Raising a lower bound one three-body moment at a time: 4 electrons in 4 orbitals of the molecule C=[SiH]N with its H4–C–Si–N dihedral at 55°

The molecule CH₅NSi (SMILES C=[SiH]N), turned about its C–Si bond so that the dihedral H4–C–Si–N is 55° (from 0°). Bond lengths in Å: C–Si 1.75; Si–N 1.72; C–H4 1.08. We keep 4 electrons in 4 localized RHF/6-31G* orbitals, and freeze the other 28. Filled in the mean field: 1 = σ(C–H4), 2 = π(C–Si). Empty: 3 = σ*(C–Si–N), 4 = σ*(C–H4).

Let a_p and b_p remove an up and a down electron from orbital p, and E_pq = a_p†a_q + b_p†b_q. Then H = Σ h_pq E_pq + ½ Σ (pq|rs) (E_pq E_rs − δ_qr E_ps) is defined by these rounded integrals, with h_pq = h_qp and (pq|rs) = (qp|rs) = (rs|pq). Any others are set to zero. That can drop small repulsion integrals. With that and the rounding, this H is only a model of the active space. Energies are in millihartree.
h11 = −2076, h22 = −1448, h33 = −708, h44 = −1178, h12 = −4, h13 = −17, h14 = −137, h23 = −245, h24 = −4, h34 = −11
(11|11) = 681, (11|22) = 391, (11|33) = 270, (11|44) = 638, (22|22) = 415, (22|33) = 313, (22|44) = 388, (33|33) = 372, (33|44) = 269, (44|44) = 649
(12|12) = 26, (13|13) = 11, (14|14) = 153, (23|23) = 62, (24|24) = 16, (34|34) = 8
(11|12) = −8, (11|13) = 8, (11|23) = 97, (11|24) = 4, (22|12) = 2, (22|13) = 5, (22|14) = 76, (22|23) = 65, (33|12) = 4, (33|14) = 47, (33|23) = −7, (44|12) = −8, (44|13) = 7, (44|14) = −13, (44|23) = 98, (44|24) = 3
(12|13) = 15, (12|14) = 2, (12|24) = 17, (12|34) = 12, (13|23) = 4, (13|24) = 11, (13|34) = 8, (14|23) = 31, (14|24) = −6, (24|34) = 11

E₀ is the lowest energy of this finite-basis H for N↑ = 2 up and N↓ = 2 down electrons. Write u_p = a_p†a_p and d_p = b_p†b_p for the occupations. ⟨H⟩ is linear in the moments, the expectation values of normal-ordered products, which make up the reduced density matrices (RDMs). As H is real, we can take the state to be real, so that a product and its adjoint have the same moment. We also average every state over exchanging up and down, so that ⟨d1⟩ = ⟨u1⟩ and so on. Minimizing ⟨H⟩ over all values of the moments that meet a chosen set of necessary conditions is a semidefinite program, and gives a lower bound (the variational 2-RDM method, or bootstrap).

The N-representability conditions that we impose are:
- Sum rules: ⟨(N↑ − 2)X⟩ = ⟨(N↓ − 2)X⟩ = 0, where X is 1, a_p†a_q or b_p†b_q.
- Products of occupations have the moments of some probability distribution over determinants. Any other moment has the box bounds ±0.5.
- The square O†O has ⟨O†O⟩ ≥ 0 for every real combination O of the operators in a chosen basis, so that their moment matrix ⟨A†B⟩ is positive semidefinite. It has a block for each way of changing N↑ and N↓, up to exchanging them: a†a (with b†b and 1), a†b, aa, ba, a†a†, a†b†, a and a†. Complete blocks give the P (pair), Q (hole pair) and G (particle–hole) conditions.

This H is small enough to diagonalize, so we do that first. To make a trial state, we take the main kets of the exact lowest state, and optimize and round their amplitudes. This trial state, which we don't normalize, gives an upper bound. In its kets, pq creates the singlet pair a_p†b_q† + a_q†b_p†, and pp creates a_p†b_p†.
ψ = 200|11 22⟩ − 17|22 44⟩ − 13|11 33⟩ − 2|11 23⟩ − 2|11 44⟩ + 2|12 34⟩ − 2|14 23⟩ − |12 44⟩ − |22 33⟩ + |33 44⟩
Its energy is U ≈ −4458.998, and its correlation energy, counted from its first ket, is 19.0. The orbitals hold 1.98, 1.99, 0.01 and 0.02 electrons. By the gap we mean U minus the lower bound, and by a gain or loss a rise or fall of the lower bound.

Let T be a product that moves one or two electrons, and let Π project on a pattern of occupations of some spin orbitals that T leaves alone, its spectators. The Cauchy–Schwarz inequality gives |⟨ΠT⟩| ≤ √(⟨ΠT†T⟩⟨ΠTT†⟩), which is the condition from a 2×2 moment matrix. For T = a1†a2, say, T†T = u2(1 − u1) and TT† = u1(1 − u2). So the right side has the probabilities of the determinants that ΠT acts on and leads to, and our distribution gives both. With one spectator for a T that moves two electrons, or two for a T that moves one, the left sides for all the patterns share a single new three-body moment z: the average of T times the spectators' occupations. Each confines z to an interval, and if the intervals don't meet, the minimizer is ruled out.

We start with an empty basis. We also impose all these inequalities whose left sides have only one- and two-body moments: those with no spectator, and with one for a T that moves one electron, leaving out any whose ΠT vanishes on every determinant. The bound is then −4498.1.

At each step we add one three-body moment with its inequalities. A candidate's conflict is the highest lower end of its intervals minus the lowest upper end, which is never positive in a true state. We work it out for every new moment whose patterns can all occur. Where it is positive, we shortlist the moments with the largest conflicts, the best by a cheap score that uses ψ, and a few at random. We try each candidate by solving again, and keep the best. Those that we show or work through are picked afterwards: the winner, and a random sample of the others. Choices are made before rounding, and ties or very near ties are broken arbitrarily. Gains, losses and computed bounds follow from the rounded gaps, so a very small gain or loss shows as zero. Moments, matrix entries, weights and other diagnostics are each rounded from unrounded values, so they can disagree in the last digits, or show as zero when small. Numbers are computed in floating point unless they are called proved. Proved bounds are rounded outwards, and the windows between them come from the printed numbers, as do percentages. By the minimizer we mean the optimal moments, taken near their analytic centre if they aren't unique.

Step 1. The gap is 39.1. We try 18 candidates, and show 8.
The minimizer's likeliest determinants, leaving out mirror images, have these probabilities (and in ψ): u1u2d1d2 0.97 (0.99), u3u4d3d4 0.021 (0.0000), u1u2d1d3 0.0026 (0.0001), u1u2d3d4 0.0014 (0.0001), u1u2d2d4 0.0006 (0.0000), u2u4d3d4 0.0003 (0.0000).
(a) Take T = a2†b2†b3a3 and z = ⟨u4T⟩. The minimizer has ⟨T⟩ = −0.144 (−0.06 in ψ; coefficient 124 in ⟨H⟩, counting every term with this moment).
For u4 = 1, |z| ≤ √(0.021 × 0.00062) = 0.004.
For u4 = 0, |⟨T⟩ − z| ≤ √(0.000035 × 0.97) = 0.006, so −0.150 ≤ z ≤ −0.138.
The conflict is 0.134, and adding z gains 9.9.
(b) Take T = a2†b2†b4a4 and z = ⟨u3T⟩. The minimizer has ⟨T⟩ = −0.144 (−0.01 in ψ; coefficient 32 in ⟨H⟩).
For u3 = 1, |z| ≤ √(0.021 × 0.000031) = 0.001.
For u3 = 0, |⟨T⟩ − z| ≤ √(0 × 0.97) = 0.000, so −0.144 ≤ z ≤ −0.144.
The conflict is 0.143, and adding z gains 4.2.
Other candidates:
T | spectators | conflict | gain
a1†a3 | u2, d2 | 0.0042 | 0.0
a2†a4 | u1, d3 | 0.0065 | 0.0
a1†b1†b4a4 | u2 | 0.12 | 17.4
a1†b2†b4a3 | u2 | 0.14 | 5.6
a1†b2†b4a3 | d1 | 0.14 | 5.6
a1†b2†b4a4 | d1 | 0.14 | 3.3
We keep T = a1†b1†b4a4 with spectator u2.

Step 2. The gap is 21.72. We try 19 candidates, and show 11.
(a) Take T = a1†b2†b3a4 and z = ⟨d4T⟩. The minimizer has ⟨T⟩ = −0.100 (−0.02 in ψ; coefficient 124 in ⟨H⟩).
For d4 = 1, |z| ≤ √(0.0083 × 0.00065) = 0.002.
For d4 = 0, |⟨T⟩ − z| ≤ √(0.00194 × 0.97) = 0.043, so −0.143 ≤ z ≤ −0.057.
The conflict is 0.055, and adding z gains 4.06.
(b) Take T = a1†b2†b4a3 and z = ⟨u4T⟩. The minimizer has ⟨T⟩ = −0.088 (−0.01 in ψ; coefficient 44 in ⟨H⟩).
For u4 = 1, |z| ≤ √(0.0081 × 0.00019) = 0.001.
For u4 = 0, |⟨T⟩ − z| ≤ √(0 × 0.96) = 0.000, so −0.088 ≤ z ≤ −0.088.
The conflict is 0.087, and adding z gains 2.94.
Other candidates:
T | spectators | conflict | gain
a1†a4 | u3, d4 | 0.0033 | 0.39
a1†a4 | d1, d2 | 0.032 | 1.28
a1†a4 | d1, d3 | 0.035 | 0.22
a1†a2†a4a3 | d2 | 0.074 | 3.83
a1†b2†b3a4 | u2 | 0.064 | 4.34
a1†b2†b3a4 | u3 | 0.064 | 4.34
a1†b2†b4a3 | d3 | 0.087 | 2.94
a1†b2†b4a4 | d1 | 0.089 | 1.95
a1†b2†b4a4 | d3 | 0.089 | 1.95
We keep T = a1†b2†b3a4 with spectator u2.

Step 3. The gap is 17.38. We try 18 candidates, and show 10.
(a) Take T = a2†a3 and z = ⟨d2d3T⟩. The minimizer has ⟨T⟩ = 0.073 (−0.01 in ψ; coefficient −980 in ⟨H⟩), ⟨d2T⟩ = 0.083 (−0.01 in ψ; coefficient 260 in ⟨H⟩) and ⟨d3T⟩ = 0.010 (0.001 in ψ; coefficient −28 in ⟨H⟩).
For d2 = 1 and d3 = 1, |z| ≤ √(0 × 0.0000041) = 0.000.
For d2 = 1 and d3 = 0, |⟨d2T⟩ − z| ≤ √(0.00717 × 0.97) = 0.083, so 0.000 ≤ z ≤ 0.166.
For d2 = 0 and d3 = 1, |⟨d3T⟩ − z| ≤ √(0.014 × 0.0072) = 0.010, so 0.000 ≤ z ≤ 0.020.
For d2 = 0 and d3 = 0, |⟨T⟩ − ⟨d2T⟩ − ⟨d3T⟩ + z| ≤ √(0 × 0.000080) = 0.000, so 0.020 ≤ z ≤ 0.020.
The conflict is 0.020, and adding z gains 2.28.
(b) Take T = a2†b2†b4a4 and z = ⟨u3T⟩. The minimizer has ⟨T⟩ = −0.066 (−0.01 in ψ; coefficient 32 in ⟨H⟩).
For u3 = 1, |z| ≤ √(0.0046 × 0.0000041) = 0.000.
For u3 = 0, |⟨T⟩ − z| ≤ √(0 × 0.96) = 0.000, so −0.066 ≤ z ≤ −0.066.
The conflict is 0.066, and adding z gains 1.66.
Other candidates:
T | spectators | conflict | gain
a1†a4 | d1, d2 | 0.048 | 1.02
a1†a4 | d1, d3 | 0.060 | 0.50
a1†a4 | d2, d4 | 0.033 | 0.58
a1†a4 | d3, d4 | 0.046 | 0.42
a2†a3 | d2, d4 | 0.044 | 0.24
a1†a2†a4a3 | d1 | 0.068 | 3.08
a1†b2†b4a4 | d3 | 0.074 | 1.57
a2†b2†b4a4 | u1 | 0.066 | 1.66
We keep T = a1†a2†a4a3 with spectator d1.

Step 4. The gap is 14.30. We try 21 candidates, and show 7.
The minimizer's likeliest determinants, leaving out mirror images, have these probabilities (and in ψ): u1u2d1d2 0.96 (0.99), u1u3d1d3 0.011 (0.0042), u2u4d2d4 0.011 (0.0071), u1u3d2d4 0.0040 (0.0004), u3u4d3d4 0.0027 (0.0000), u1u2d3d4 0.0019 (0.0001), u1u2d1d3 0.0004 (0.0001).
(a) Take T = a1†a4 and z = ⟨d1d4T⟩. The minimizer has ⟨T⟩ = 0.0666 (0.00 in ψ; coefficient −548 in ⟨H⟩), ⟨d1T⟩ = 0.0754 (0.00 in ψ; coefficient 0 in ⟨H⟩) and ⟨d4T⟩ = 0.0088 (0.000 in ψ; coefficient −52 in ⟨H⟩).
For d1 = 1 and d4 = 1, |z| ≤ √(0 × 0.0000012) = 0.0000.
For d1 = 1 and d4 = 0, |⟨d1T⟩ − z| ≤ √(0.005833 × 0.975) = 0.0754, so 0.0000 ≤ z ≤ 0.1508.
For d1 = 0 and d4 = 1, |⟨d4T⟩ − z| ≤ √(0.0134 × 0.00583) = 0.0088, so 0.0000 ≤ z ≤ 0.0176.
For d1 = 0 and d4 = 0, |⟨T⟩ − ⟨d1T⟩ − ⟨d4T⟩ + z| ≤ √(0 × 0.0000000010) = 0.0000, so 0.0176 ≤ z ≤ 0.0176.
The conflict is 0.0176, and adding z gains 2.79.
(b) Take T = a2†a3 and z = ⟨u4d2T⟩. The minimizer has ⟨T⟩ = 0.0692 (−0.01 in ψ; coefficient −980 in ⟨H⟩), ⟨d2T⟩ = 0.0784 (−0.01 in ψ; coefficient 260 in ⟨H⟩) and ⟨u4T⟩ = −0.0082 (0.000 in ψ; coefficient 348 in ⟨H⟩).
For u4 = 1 and d2 = 1, |z| ≤ √(0.00189 × 0.0106) = 0.0045.
For u4 = 1 and d2 = 0, |⟨u4T⟩ − z| ≤ √(0.00272 × 0.0040) = 0.0033, so −0.0115 ≤ z ≤ −0.0049.
For u4 = 0 and d2 = 1, |⟨d2T⟩ − z| ≤ √(0.004413 × 0.963) = 0.0652, so 0.0132 ≤ z ≤ 0.1436.
For u4 = 0 and d2 = 0, |⟨T⟩ − ⟨d2T⟩ − ⟨u4T⟩ + z| ≤ √(0.0106 × 0.00229) = 0.0049, so −0.0039 ≤ z ≤ 0.0059.
The conflict is 0.0181, and adding z gains 0.16.
Other candidates:
T | spectators | conflict | gain
a1†a4 | d1, d2 | 0.026 | 0.87
a2†a3 | u1, d4 | 0.0010 | 0.04
a2†a3 | d1, d4 | 0.018 | 2.02
a2†a3 | d2, d3 | 0.018 | 2.02
a2†a3 | d2, d4 | 0.038 | 0.17
We keep T = a1†a4 with spectators d1 and d4.

Step 5. The gap is 11.51. We try 20 candidates, and show 11.
(a) Take T = a2†a4 and z = ⟨d3d4T⟩. The minimizer has ⟨T⟩ = −0.0089 (0.000 in ψ; coefficient −16 in ⟨H⟩), ⟨d3T⟩ = 0.0018 (0.0000 in ψ; coefficient 0 in ⟨H⟩) and ⟨d4T⟩ = −0.0018 (0.0000 in ψ; coefficient 12 in ⟨H⟩).
For d3 = 1 and d4 = 1, |z| ≤ √(0.0024 × 0.00115) = 0.0017.
For d3 = 1 and d4 = 0, |⟨d3T⟩ − z| ≤ √(0.00011 × 0.00077) = 0.0003, so 0.0015 ≤ z ≤ 0.0021.
For d3 = 0 and d4 = 1, |⟨d4T⟩ − z| ≤ √(0.00025 × 0.000077) = 0.0001, so −0.0019 ≤ z ≤ −0.0017.
For d3 = 0 and d4 = 0, |⟨T⟩ − ⟨d3T⟩ − ⟨d4T⟩ + z| ≤ √(0.001154 × 0.970) = 0.0335, so −0.0246 ≤ z ≤ 0.0424.
The conflict is 0.0032, and adding z gains 0.02.
(b) Take T = a1†b2†b4a4 and z = ⟨d1T⟩. The minimizer has ⟨T⟩ = 0.050 (0.00 in ψ; coefficient −24 in ⟨H⟩).
For d1 = 1, |z| ≤ √(0.0000050 × 0.97) = 0.002.
For d1 = 0, |⟨T⟩ − z| ≤ √(0.0026 × 0.00000024) = 0.000, so 0.050 ≤ z ≤ 0.050.
The conflict is 0.048, and adding z gains 0.86.
Other candidates:
T | spectators | conflict | gain
a1†a4 | d2, d4 | 0.022 | 0.26
a2†a3 | u1, d2 | 0.015 | 0.11
a2†a3 | d1, d4 | 0.015 | 1.67
a2†a3 | d2, d3 | 0.015 | 1.67
a2†a3 | d2, d4 | 0.030 | 0.17
a1†b1†b3a3 | u2 | 0.048 | 0.88
a1†b2†b3a3 | u2 | 0.048 | 0.70
a1†b2†b4a4 | d3 | 0.048 | 0.86
a2†b2†b4a4 | u1 | 0.046 | 1.05
We keep T = a2†a3 with spectators d2 and d3.

Step 6. The gap is 9.84. We try 21 candidates, and show 7.
(a) Take T = a2†a3 and z = ⟨d2d4T⟩. The minimizer has ⟨T⟩ = 0.062 (−0.01 in ψ; coefficient −980 in ⟨H⟩), ⟨d2T⟩ = 0.057 (−0.01 in ψ; coefficient 260 in ⟨H⟩) and ⟨d4T⟩ = −0.007 (0.000 in ψ; coefficient 392 in ⟨H⟩).
For d2 = 1 and d4 = 1, |z| ≤ √(0.0022 × 0.0089) = 0.004.
For d2 = 1 and d4 = 0, |⟨d2T⟩ − z| ≤ √(0.00101 × 0.97) = 0.031, so 0.026 ≤ z ≤ 0.088.
For d2 = 0 and d4 = 1, |⟨d4T⟩ − z| ≤ √(0.0021 × 0.0010) = 0.001, so −0.008 ≤ z ≤ −0.006.
For d2 = 0 and d4 = 0, |⟨T⟩ − ⟨d2T⟩ − ⟨d4T⟩ + z| ≤ √(0.0081 × 0.0023) = 0.004, so −0.016 ≤ z ≤ −0.008.
The conflict is 0.034, and adding z gains 0.13.
(b) Take T = a3†a4 and z = ⟨u2d1T⟩. The minimizer has ⟨T⟩ = 0.00179 (−0.0001 in ψ; coefficient −44 in ⟨H⟩), ⟨d1T⟩ = 0.00085 (0.0000 in ψ; coefficient 0 in ⟨H⟩) and ⟨u2T⟩ = 0.00081 (0.0000 in ψ; coefficient 0 in ⟨H⟩).
For u2 = 1 and d1 = 1, |z| ≤ √(0.00225 × 0.000060) = 0.00037.
For u2 = 1 and d1 = 0, |⟨u2T⟩ − z| ≤ √(0.0089 × 0.0000000022) = 0.00000, so 0.00081 ≤ z ≤ 0.00081.
For u2 = 0 and d1 = 1, |⟨d1T⟩ − z| ≤ √(0.0000100 × 0.0081) = 0.00028, so 0.00057 ≤ z ≤ 0.00113.
For u2 = 0 and d1 = 0, |⟨T⟩ − ⟨d1T⟩ − ⟨u2T⟩ + z| ≤ √(0.000081 × 0.00226) = 0.00043, so −0.00056 ≤ z ≤ 0.00030.
The conflict is 0.00051, and adding z gains 0.02.
Other candidates:
T | spectators | conflict | gain
a2†a3 | u4, d2 | 0.018 | 0.27
a2†a3 | u4, d3 | 0.018 | 0.30
a2†a3 | d1, d2 | 0.033 | 0.13
a1†b1†b3a3 | u2 | 0.045 | 0.82
a1†b2†b4a4 | u3 | 0.043 | 0.57
We keep T = a1†b1†b3a3 with spectator u2.

Step 7. The gap is 9.02. We try 18 candidates, and show 10.
The minimizer's likeliest determinants, leaving out mirror images, have these probabilities (and in ψ): u1u2d1d2 0.97 (0.99), u2u4d2d4 0.0087 (0.0071), u1u3d1d3 0.0078 (0.0042), u1u3d2d4 0.0020 (0.0004), u3u4d3d4 0.0014 (0.0000), u1u2d3d4 0.0006 (0.0001), u1u3d3d4 0.0004 (0.0000).
(a) Take T = a1†b2†b4a3 and z = ⟨u2T⟩. The minimizer has ⟨T⟩ = −0.039 (−0.010 in ψ; coefficient 44 in ⟨H⟩).
For u2 = 1, |z| ≤ √(0.000010 × 0.97) = 0.003.
For u2 = 0, |⟨T⟩ − z| ≤ √(0.0015 × 0.000053) = 0.000, so −0.039 ≤ z ≤ −0.039.
The conflict is 0.036, and adding z gains 0.76.
(b) Take T = a1†b3†b2a3 and z = ⟨u2T⟩. The minimizer has ⟨T⟩ = −0.00088 (0.0000 in ψ; coefficient 16 in ⟨H⟩).
For u2 = 1, |z| ≤ √(0 × 0.00082) = 0.00000.
For u2 = 0, |⟨T⟩ − z| ≤ √(0.00082 × 0.000111) = 0.00030, so −0.00118 ≤ z ≤ −0.00058.
The conflict is 0.00058, and adding z gains 0.00.
Other candidates:
T | spectators | conflict | gain
a1†a4 | u2, d4 | 0.0077 | 0.16
a1†a4 | d2, d4 | 0.026 | 0.23
a1†a4 | d3, d4 | 0.026 | 0.23
a2†a3 | u4, d2 | 0.016 | 0.22
a2†a3 | u4, d3 | 0.016 | 0.30
a2†a3 | d1, d2 | 0.034 | 0.13
a2†a3 | d1, d3 | 0.032 | 0.13
a1†b2†b3a3 | u2 | 0.041 | 0.54
We keep T = a1†b2†b4a3 with spectator u2.

Step 8. The gap is 8.26. We try 17 candidates, and show 10.
(a) Take T = a1†a4 and z = ⟨d3d4T⟩. The minimizer has ⟨T⟩ = 0.054 (0.00 in ψ; coefficient −548 in ⟨H⟩), ⟨d3T⟩ = 0.006 (0.000 in ψ; coefficient 188 in ⟨H⟩) and ⟨d4T⟩ = 0.005 (0.000 in ψ; coefficient −52 in ⟨H⟩).
For d3 = 1 and d4 = 1, |z| ≤ √(0.0014 × 0.0012) = 0.001.
For d3 = 1 and d4 = 0, |⟨d3T⟩ − z| ≤ √(0.0023 × 0.0080) = 0.004, so 0.002 ≤ z ≤ 0.010.
For d3 = 0 and d4 = 1, |⟨d4T⟩ − z| ≤ √(0.0090 × 0.0012) = 0.003, so 0.002 ≤ z ≤ 0.008.
For d3 = 0 and d4 = 0, |⟨T⟩ − ⟨d3T⟩ − ⟨d4T⟩ + z| ≤ √(0.00015 × 0.98) = 0.012, so −0.055 ≤ z ≤ −0.031.
The conflict is 0.033, and adding z gains 0.27.
(b) Take T = a2†a3 and z = ⟨d1d2T⟩. The minimizer has ⟨T⟩ = 0.061 (−0.01 in ψ; coefficient −980 in ⟨H⟩), ⟨d1T⟩ = 0.067 (−0.01 in ψ; coefficient 388 in ⟨H⟩) and ⟨d2T⟩ = 0.056 (−0.01 in ψ; coefficient 260 in ⟨H⟩).
For d1 = 1 and d2 = 1, |z| ≤ √(0.00081 × 0.98) = 0.028.
For d1 = 1 and d2 = 0, |⟨d1T⟩ − z| ≤ √(0.0084 × 0.0019) = 0.004, so 0.063 ≤ z ≤ 0.071.
For d1 = 0 and d2 = 1, |⟨d2T⟩ − z| ≤ √(0.0024 × 0.0078) = 0.004, so 0.052 ≤ z ≤ 0.060.
For d1 = 0 and d2 = 0, |⟨T⟩ − ⟨d1T⟩ − ⟨d2T⟩ + z| ≤ √(0.0013 × 0.0013) = 0.001, so 0.061 ≤ z ≤ 0.063.
The conflict is 0.035, and adding z gains 0.14.
Other candidates:
T | spectators | conflict | gain
a1†a4 | d1, d2 | 0.033 | 0.26
a1†a4 | d1, d3 | 0.030 | 0.25
a2†a3 | u4, d3 | 0.021 | 0.33
a2†a3 | d1, d3 | 0.034 | 0.16
a2†a3 | d2, d4 | 0.035 | 0.14
a2†a3 | d3, d4 | 0.035 | 0.17
a1†b2†b3a3 | u4 | 0.035 | 0.38
a1†b3†b2a4 | d1 | 0.0048 | 0.47
We keep T = a1†b3†b2a4 with spectator d1.

Step 9. The gap is 7.79. We try 19 candidates, and show 7.
(a) Take T = a1†b2†b4a4 and z = ⟨d1T⟩. The minimizer has ⟨T⟩ = 0.036 (0.005 in ψ; coefficient −24 in ⟨H⟩).
For d1 = 1, |z| ≤ √(0 × 0.98) = 0.000.
For d1 = 0, |⟨T⟩ − z| ≤ √(0.0013 × 0) = 0.000, so 0.036 ≤ z ≤ 0.036.
The conflict is 0.036, and adding z gains 0.45.
(b) Take T = a2†b2†b3a3 and z = ⟨u1T⟩. The minimizer has ⟨T⟩ = −0.0933 (−0.065 in ψ; coefficient 124 in ⟨H⟩).
For u1 = 1, |z| ≤ √(0.007508 × 0.976) = 0.0856.
For u1 = 0, |⟨T⟩ − z| ≤ √(0.00134 × 0.0076) = 0.0032, so −0.0965 ≤ z ≤ −0.0901.
The conflict is 0.0045, and adding z gains 0.26.
Other candidates:
T | spectators | conflict | gain
a2†a3 | u1, d2 | 0.024 | 0.31
a2†a3 | d1, d2 | 0.034 | 0.17
a2†a3 | d1, d3 | 0.034 | 0.18
a2†a3 | d2, d4 | 0.034 | 0.17
a2†a3 | d3, d4 | 0.034 | 0.18
We keep T = a1†b2†b4a4 with spectator d1.

Step 10. The gap is 7.34. We try 15 candidates, and show 8.
The minimizer's likeliest determinants, leaving out mirror images, have these probabilities (and in ψ): u1u2d1d2 0.98 (0.99), u2u4d2d4 0.0081 (0.0071), u1u3d1d3 0.0059 (0.0042), u1u3d2d4 0.0018 (0.0004), u1u3d3d4 0.0011 (0.0000), u2u4d3d4 0.0004 (0.0000), u1u2d3d4 0.0003 (0.0001).
(a) Take T = a1†a3 and z = ⟨u2d1T⟩. The minimizer has ⟨T⟩ = −0.0202 (0.000 in ψ; coefficient −68 in ⟨H⟩), ⟨d1T⟩ = −0.0209 (0.000 in ψ; coefficient 32 in ⟨H⟩) and ⟨u2T⟩ = −0.0191 (0.000 in ψ; coefficient 20 in ⟨H⟩).
For u2 = 1 and d1 = 1, |z| ≤ √(0.000319 × 0.977) = 0.0177.
For u2 = 1 and d1 = 0, |⟨u2T⟩ − z| ≤ √(0.000053 × 0.00034) = 0.0001, so −0.0192 ≤ z ≤ −0.0190.
For u2 = 0 and d1 = 1, |⟨d1T⟩ − z| ≤ √(0.0017 × 0.000037) = 0.0003, so −0.0212 ≤ z ≤ −0.0206.
For u2 = 0 and d1 = 0, |⟨T⟩ − ⟨d1T⟩ − ⟨u2T⟩ + z| ≤ √(0.00041 × 0.00056) = 0.0005, so −0.0203 ≤ z ≤ −0.0193.
The conflict is 0.0029, and adding z gains 0.02.
(b) Take T = a2†a3 and z = ⟨d1d3T⟩. The minimizer has ⟨T⟩ = 0.056 (−0.01 in ψ; coefficient −980 in ⟨H⟩), ⟨d1T⟩ = 0.061 (−0.01 in ψ; coefficient 388 in ⟨H⟩) and ⟨d3T⟩ = 0.005 (0.001 in ψ; coefficient −28 in ⟨H⟩).
For d1 = 1 and d3 = 1, |z| ≤ √(0.0071 × 0.0019) = 0.004.
For d1 = 1 and d3 = 0, |⟨d1T⟩ − z| ≤ √(0.00069 × 0.98) = 0.026, so 0.035 ≤ z ≤ 0.087.
For d1 = 0 and d3 = 1, |⟨d3T⟩ − z| ≤ √(0.0011 × 0.00075) = 0.001, so 0.004 ≤ z ≤ 0.006.
For d1 = 0 and d3 = 0, |⟨T⟩ − ⟨d1T⟩ − ⟨d3T⟩ + z| ≤ √(0.0022 × 0.0081) = 0.004, so 0.006 ≤ z ≤ 0.014.
The conflict is 0.031, and adding z gains 0.13.
Other candidates:
T | spectators | conflict | gain
a1†a4 | d1, d3 | 0.030 | 0.24
a1†a4 | d2, d4 | 0.035 | 0.27
a2†a3 | u4, d3 | 0.015 | 0.35
a2†a3 | d1, d2 | 0.037 | 0.13
a2†a3 | d3, d4 | 0.037 | 0.15
a1†b2†b3a3 | u2 | 0.033 | 0.37
We keep T = a1†b2†b3a3 with spectator u2.

Step 11. The gap is 6.97. We try 15 candidates, and show 7.
(a) Take T = a2†a3 and z = ⟨u1d3T⟩. The minimizer has ⟨T⟩ = 0.060 (−0.01 in ψ; coefficient −980 in ⟨H⟩), ⟨u1T⟩ = 0.064 (−0.01 in ψ; coefficient 328 in ⟨H⟩) and ⟨d3T⟩ = 0.005 (0.001 in ψ; coefficient −28 in ⟨H⟩).
For u1 = 1 and d3 = 1, |z| ≤ √(0.0077 × 0.00085) = 0.003.
For u1 = 1 and d3 = 0, |⟨u1T⟩ − z| ≤ √(0.00178 × 0.98) = 0.042, so 0.022 ≤ z ≤ 0.106.
For u1 = 0 and d3 = 1, |⟨d3T⟩ − z| ≤ √(0.00047 × 0.0022) = 0.001, so 0.004 ≤ z ≤ 0.006.
For u1 = 0 and d3 = 0, |⟨T⟩ − ⟨u1T⟩ − ⟨d3T⟩ + z| ≤ √(0.0015 × 0.0080) = 0.003, so 0.006 ≤ z ≤ 0.012.
The conflict is 0.019, and adding z gains 0.41.
(b) Take T = a1†b1†b2a2 and z = ⟨u3T⟩. The minimizer has ⟨T⟩ = −0.0076 (0.001 in ψ; coefficient 52 in ⟨H⟩).
For u3 = 1, |z| ≤ √(0.00000041 × 0.0072) = 0.0001.
For u3 = 0, |⟨T⟩ − z| ≤ √(0.0080 × 0) = 0.0000, so −0.0076 ≤ z ≤ −0.0076.
The conflict is 0.0075, and adding z gains 0.35.
Other candidates:
T | spectators | conflict | gain
a1†a4 | d1, d3 | 0.018 | 0.16
a2†a3 | u1, d4 | 0.0013 | 0.02
a2†a3 | u4, d2 | 0.020 | 0.27
a2†a3 | u4, d3 | 0.020 | 0.41
a2†a3 | d1, d2 | 0.032 | 0.15
We keep T = a2†a3 with spectators u1 and d3.

Step 12. The gap is 6.56. We try 17 candidates, and show 7.
(a) Take T = a1†b2†b1a4 and z = ⟨u2T⟩. The minimizer has ⟨T⟩ = −0.00184 (0.0000 in ψ; coefficient 8 in ⟨H⟩).
For u2 = 1, |z| ≤ √(0.00140 × 0.000019) = 0.00016.
For u2 = 0, |⟨T⟩ − z| ≤ √(0.000987 × 0.00140) = 0.00118, so −0.00302 ≤ z ≤ −0.00066.
The conflict is 0.00050, and adding z gains 0.01.
(b) Take T = a1†b4†b2a4 and z = ⟨d1T⟩. The minimizer has ⟨T⟩ = 0.00101 (0.0000 in ψ; coefficient −24 in ⟨H⟩).
For d1 = 1, |z| ≤ √(0.00065 × 0.000038) = 0.00016.
For d1 = 0, |⟨T⟩ − z| ≤ √(0.000066 × 0.00138) = 0.00030, so 0.00071 ≤ z ≤ 0.00131.
The conflict is 0.00055, and adding z gains 0.01.
Other candidates:
T | spectators | conflict | gain
a1†a4 | u2, d1 | 0.014 | 0.18
a1†a4 | u3, d4 | 0.014 | 0.18
a1†a4 | d1, d2 | 0.024 | 0.20
a1†a4 | d3, d4 | 0.024 | 0.21
a2†a4 | u3, d1 | 0.018 | 0.13
We keep T = a1†a4 with spectators d3 and d4.

Step 13. The gap is 6.35. We try 15 candidates, and show 10.
The minimizer's likeliest determinants, leaving out mirror images, have these probabilities (and in ψ): u1u2d1d2 0.98 (0.99), u2u4d2d4 0.0080 (0.0071), u1u3d1d3 0.0066 (0.0042), u1u3d2d4 0.0012 (0.0004), u1u2d3d4 0.0009 (0.0001), u2u4d3d4 0.0005 (0.0000), u1u3d3d4 0.0005 (0.0000).
(a) Take T = a1†a3 and z = ⟨u2d2T⟩. The minimizer has ⟨T⟩ = −0.0194 (0.000 in ψ; coefficient −68 in ⟨H⟩), ⟨u2T⟩ = −0.0183 (0.000 in ψ; coefficient 20 in ⟨H⟩) and ⟨d2T⟩ = −0.0183 (0.000 in ψ; coefficient 20 in ⟨H⟩).
For u2 = 1 and d2 = 1, |z| ≤ √(0.0000177 × 0.98) = 0.0042.
For u2 = 1 and d2 = 0, |⟨u2T⟩ − z| ≤ √(0.00032 × 0.0013) = 0.0006, so −0.0189 ≤ z ≤ −0.0177.
For u2 = 0 and d2 = 1, |⟨d2T⟩ − z| ≤ √(0.0014 × 0.00029) = 0.0006, so −0.0189 ≤ z ≤ −0.0177.
For u2 = 0 and d2 = 0, |⟨T⟩ − ⟨u2T⟩ − ⟨d2T⟩ + z| ≤ √(0.00073 × 0.00026) = 0.0004, so −0.0176 ≤ z ≤ −0.0168.
The conflict is 0.0135, and adding z gains 0.05.
(b) Take T = a2†a3 and z = ⟨d3d4T⟩. The minimizer has ⟨T⟩ = 0.0408 (−0.01 in ψ; coefficient −980 in ⟨H⟩), ⟨d3T⟩ = 0.0040 (0.0006 in ψ; coefficient −28 in ⟨H⟩) and ⟨d4T⟩ = −0.0047 (0.000 in ψ; coefficient 392 in ⟨H⟩).
For d3 = 1 and d4 = 1, |z| ≤ √(0.00047 × 0.0014) = 0.0008.
For d3 = 1 and d4 = 0, |⟨d3T⟩ − z| ≤ √(0.0072 × 0.00168) = 0.0035, so 0.0005 ≤ z ≤ 0.0075.
For d3 = 0 and d4 = 1, |⟨d4T⟩ − z| ≤ √(0.00199 × 0.0080) = 0.0040, so −0.0087 ≤ z ≤ −0.0007.
For d3 = 0 and d4 = 0, |⟨T⟩ − ⟨d3T⟩ − ⟨d4T⟩ + z| ≤ √(0.001302 × 0.977) = 0.0357, so −0.0772 ≤ z ≤ −0.0058.
The conflict is 0.0063, and adding z gains 0.02.
Other candidates:
T | spectators | conflict | gain
a1†a3 | u2, d4 | 0.014 | 0.05
a1†a3 | u4, d4 | 0.014 | 0.05
a2†a3 | d1, d2 | 0.0062 | 0.02
a2†a3 | d2, d4 | 0.0055 | 0.01
a2†a4 | u1, d1 | 0.018 | 0.12
a2†a4 | u1, d3 | 0.018 | 0.12
a2†a4 | u3, d1 | 0.018 | 0.12
a1†b2†b1a4 | u2 | 0.00047 | 0.00
We keep T = a2†a4 with spectators u1 and d1.

Step 14. The gap is 6.23. We try 17 candidates, and show 10.
(a) Take T = a1†a3 and z = ⟨u2d2T⟩. The minimizer has ⟨T⟩ = −0.0176 (0.000 in ψ; coefficient −68 in ⟨H⟩), ⟨u2T⟩ = −0.0166 (0.000 in ψ; coefficient 20 in ⟨H⟩) and ⟨d2T⟩ = −0.0166 (0.000 in ψ; coefficient 20 in ⟨H⟩).
For u2 = 1 and d2 = 1, |z| ≤ √(0.0000189 × 0.98) = 0.0043.
For u2 = 1 and d2 = 0, |⟨u2T⟩ − z| ≤ √(0.00026 × 0.0014) = 0.0006, so −0.0172 ≤ z ≤ −0.0160.
For u2 = 0 and d2 = 1, |⟨d2T⟩ − z| ≤ √(0.0014 × 0.00027) = 0.0006, so −0.0172 ≤ z ≤ −0.0160.
For u2 = 0 and d2 = 0, |⟨T⟩ − ⟨u2T⟩ − ⟨d2T⟩ + z| ≤ √(0.00071 × 0.00024) = 0.0004, so −0.0160 ≤ z ≤ −0.0152.
The conflict is 0.0117, and adding z gains 0.05.
(b) Take T = a1†b1†b2a2 and z = ⟨u3T⟩. The minimizer has ⟨T⟩ = −0.0073 (0.001 in ψ; coefficient 52 in ⟨H⟩).
For u3 = 1, |z| ≤ √(0 × 0.0066) = 0.0000.
For u3 = 0, |⟨T⟩ − z| ≤ √(0.0080 × 0) = 0.0000, so −0.0073 ≤ z ≤ −0.0073.
The conflict is 0.0073, and adding z gains 0.32.
Other candidates:
T | spectators | conflict | gain
a1†a3 | u2, d4 | 0.012 | 0.05
a1†a3 | u4, d2 | 0.012 | 0.05
a1†a3 | u4, d4 | 0.012 | 0.05
a2†a3 | d1, d3 | 0.0031 | 0.01
a2†a3 | d3, d4 | 0.0064 | 0.02
a3†a4 | u1, d2 | 0.00079 | 0.03
a1†b1†b3a2 | d4 | 0.00054 | 0.03
a2†b2†b4a4 | u1 | 0.0062 | 0.14
We keep T = a1†b1†b2a2 with spectator u3.

Step 15. The gap is 5.91. We try 15 candidates, and show 7.
(a) Take T = a1†a2 and z = ⟨d1d4T⟩. The minimizer has ⟨T⟩ = 0.0013 (0.0005 in ψ; coefficient −16 in ⟨H⟩), ⟨d1T⟩ = 0.0031 (0.0000 in ψ; coefficient −32 in ⟨H⟩) and ⟨d4T⟩ = 0.0042 (0.000 in ψ; coefficient −32 in ⟨H⟩).
For d1 = 1 and d4 = 1, |z| ≤ √(0.00019 × 0.00013) = 0.0002.
For d1 = 1 and d4 = 0, |⟨d1T⟩ − z| ≤ √(0.00124 × 0.0065) = 0.0028, so 0.0003 ≤ z ≤ 0.0059.
For d1 = 0 and d4 = 1, |⟨d4T⟩ − z| ≤ √(0.0083 × 0.00199) = 0.0041, so 0.0001 ≤ z ≤ 0.0083.
For d1 = 0 and d4 = 0, |⟨T⟩ − ⟨d1T⟩ − ⟨d4T⟩ + z| ≤ √(0.000030 × 0.00019) = 0.0001, so 0.0059 ≤ z ≤ 0.0061.
The conflict is 0.0057, and adding z gains 0.14.
(b) Take T = a1†b2†b1a4 and z = ⟨u2T⟩. The minimizer has ⟨T⟩ = −0.00157 (0.0000 in ψ; coefficient 8 in ⟨H⟩).
For u2 = 1, |z| ≤ √(0.00122 × 0.000014) = 0.00013.
For u2 = 0, |⟨T⟩ − z| ≤ √(0.000764 × 0.00122) = 0.00097, so −0.00254 ≤ z ≤ −0.00060.
The conflict is 0.00047, and adding z gains 0.01.
Other candidates:
T | spectators | conflict | gain
a1†a3 | u2, d1 | 0.0044 | 0.03
a1†a3 | u2, d2 | 0.010 | 0.04
a1†a3 | u4, d2 | 0.010 | 0.04
a1†a3 | u4, d4 | 0.010 | 0.04
a2†a3 | d2, d4 | 0.0065 | 0.02
We keep T = a1†a2 with spectators d1 and d4.

With 15 three-body moments, the bound is −4464.77 and the gap is 5.77. We stop here to keep the program small. This is what each of the earlier moments is now worth:
T | spectators | gain when added | loss if removed now
a1†b1†b4a4 | u2 | 17.4 | 3.78
a1†b2†b3a4 | u2 | 4.34 | 2.74
a1†a2†a4a3 | d1 | 3.08 | 1.32
a1†a4 | d1, d4 | 2.79 | 1.52
a2†a3 | d2, d3 | 1.67 | 1.24
a1†b1†b3a3 | u2 | 0.82 | 0.21
a1†b2†b4a3 | u2 | 0.76 | 0.63
a1†b3†b2a4 | d1 | 0.47 | 0.41
a1†b2†b4a4 | d1 | 0.45 | 0.52
a1†b2†b3a3 | u2 | 0.37 | 0.39
a2†a3 | u1, d3 | 0.41 | 0.38
a1†a4 | d3, d4 | 0.21 | 0.21
a2†a4 | u1, d1 | 0.12 | 0.11
a1†b1†b2a2 | u3 | 0.32 | 0.31
Adding all the 225 other such moments whose patterns can all occur would leave a gap of 4.58.
For comparison, complete P, Q and G conditions with our distribution over determinants but none of these inequalities would leave a gap of 0.666. Adding the T1 and T2 conditions as well, ⟨O†O + OO†⟩ ≥ 0 for every cubic O, would leave 0.078.

The sum-of-squares certificate for the conditions that we chose, rounded to rational numbers and verified in exact arithmetic, proves E₀ ≥ −4464.77.

With the trial state, we have proved −4464.77 ≤ E₀ ≤ −4458.99, a window of 5.78, or 30% of ψ's correlation energy. Our earlier diagonalization gave E₀ ≈ −4459.07, so the lower bound is off by 5.70 and the upper by 0.08.